One electron on the bare nuclei of CH₅FSi (SMILES C[SiH2]F)

The 8 nuclei of CH₅FSi are fixed by this idealized Z-matrix, in bohr and degrees:
C1
Si2 C1 3.5
F3 Si2 3.05 C1 109
H4 C1 2.05 Si2 111 F3 180
H5 C1 2.05 Si2 111 F3 60
H6 C1 2.05 Si2 111 F3 −60
H7 Si2 2.8 C1 111 H4 60
H8 Si2 2.8 C1 111 H4 −60
One nonrelativistic electron in ℝ³ has H = −½Δ − Σ Zᵢ/rᵢ in atomic units. We enclose the deepest levels of this ion, CH₅FSi³³⁺.

Bounds are rounded outwards (lower ones down, upper ones up). Percentages come from the printed numbers.

Near a nucleus Z, the other 7 attract by Φ + U₁ + U₂ + …, where the multipole Uₗ has the angular mean square (Mₗrˡ)²/(2l+1), so M₁ is the field. Its 1s level should be near e = −Z²/2 − Φ. Distances are shown rounded, but all sums use them unrounded.
Si2: Φ = 6/3.5 + 9/3.05 + 3×1/4.65 + 2×1/2.8 ≈ 6.025, so e ≈ −104.025. The fields, 0.97 from F3, 0.49 from C1, 0.13 from H7, 0.13 from H8 and 3 more, combine to M₁ = 0.823; M₂ = 0.256 and M₃ = 0.145.
F3: Φ = 6/5.34 + 14/3.05 + 1/7.10 + 2×1/5.81 + 2×1/4.76 ≈ 6.619, so e ≈ −47.119. The fields, 1.5 from Si2, 0.21 from C1, 0.044 from H7, 0.044 from H8 and 3 more, combine to M₁ = 1.80; M₂ = 0.524 and M₃ = 0.162.

Cutting space into disjoint balls and their exterior, with Neumann conditions, lowers every level. For a nucleus alone in a ball of radius d, the slopes of hydrogen's regular s and p solutions at Zd give floors, in units of Z²: Si (d = 1) has its first two levels above −0.501×196 and −0.127×196; F (d = 1.2) has its first two levels above −0.501×81 and −0.136×81; C (d = 0.8) has no level under −0.509×36; H (d = 0.6) has no level under −2.557. In Si2's ball the others attract by at most Σ Z/(distance − 1) ≈ 6/2.5 + 9/2.05 + 3×1/3.65 + 2×1/1.8, which rounds up to 8.8. The exterior's potential is harmonic, so it is lowest on some ball's surface. For each ball, here are that attraction, the floors under its first two levels, and the floor under the potential on its surface.
ball | others | first | second | surface
C1 | 10.1 | −28.5 | – | −17.6
Si2 | 8.8 | −107.0 | −33.7 | −22.8
F3 | 10.2 | −50.8 | −21.3 | −17.7
H7 (the worst H) | 10.7 | −13.3 | – | −12.4
So at most 2 levels lie under ρ = −33.7, set by Si2's second level, and the ground energy is at least −107, against −578 for the united atom. The balls tried give no ρ a full hartree above the 1s levels of C, so those aren't enclosed.

With that count, Temple's lower bound lies about σ²/(−33.7 − e) under the energy of a trial function with variance σ². A plain 1s has σ² ≈ M₁²/Z² + 9M₂²/2Z⁴ + 45M₃²/Z⁶. The factor 1 + Σ Uₗ(1/(lZ²) + r/((l+1)Z)), over l ≤ L, cancels those multipoles and gains about 9M₁²/4Z⁴ + 15M₂²/2Z⁶ + 525M₃²/8Z⁸.
Si2: σ² ≈ 0.823²/196 + 0.256²/8537 + 0.145²/167323 ≈ 0.0035, and with every remainder bounded it is at most 0.0035, costing 0.0035/70.3 = 5.0×10⁻⁵. Polarizing gains 4.0×10⁻⁵ + 6.5×10⁻⁸ + 9.3×10⁻¹⁰, and leaves σ² ≤ 8.0×10⁻⁶, 1.5×10⁻⁷, 1.3×10⁻⁸ for L = 1, 2, 3.
F3: σ² ≈ 1.80²/81 + 0.524²/1458 + 0.162²/11810 ≈ 0.040, and with every remainder bounded it is at most 0.041, costing 0.041/13.4 = 0.0031. Polarizing gains 0.0011 + 3.9×10⁻⁶ + 4.0×10⁻⁸, and leaves σ² ≤ 0.00026, 1.3×10⁻⁵, 9.6×10⁻⁶ for L = 1, 2, 3.

Lehmann's method treats the 2 functions together: if (H−λ)(H−ρ) is negative on the span of m of them, m levels lie between λ and ρ. Terms between sites are bounded by Cauchy–Schwarz. This and Ritz's upper bounds take 0.2 s of interval arithmetic. The table has each level's enclosure without polarization, its widths before rounding as L grows, and the best enclosure.
level | near | L=0 | widths at L=1, 2, 3 | best | width/Φ
1 | Si2 | [−104.025012, −104.024961] | 1×10⁻⁷, 2×10⁻⁹, 2×10⁻¹⁰ | [−104.025001585, −104.025001584] | 2×10⁻⁸%
2 | F3 | [−47.1220, −47.1188] | 2×10⁻⁵, 9×10⁻⁷, 6×10⁻⁷ | [−47.1200129, −47.1200122] | 1×10⁻⁵%

To more digits F3's e is in [−47.1188906, −47.1188905], so level 2 lies between 0.00112 and 0.00113 below it. The balls' −107 was 2.9% too low.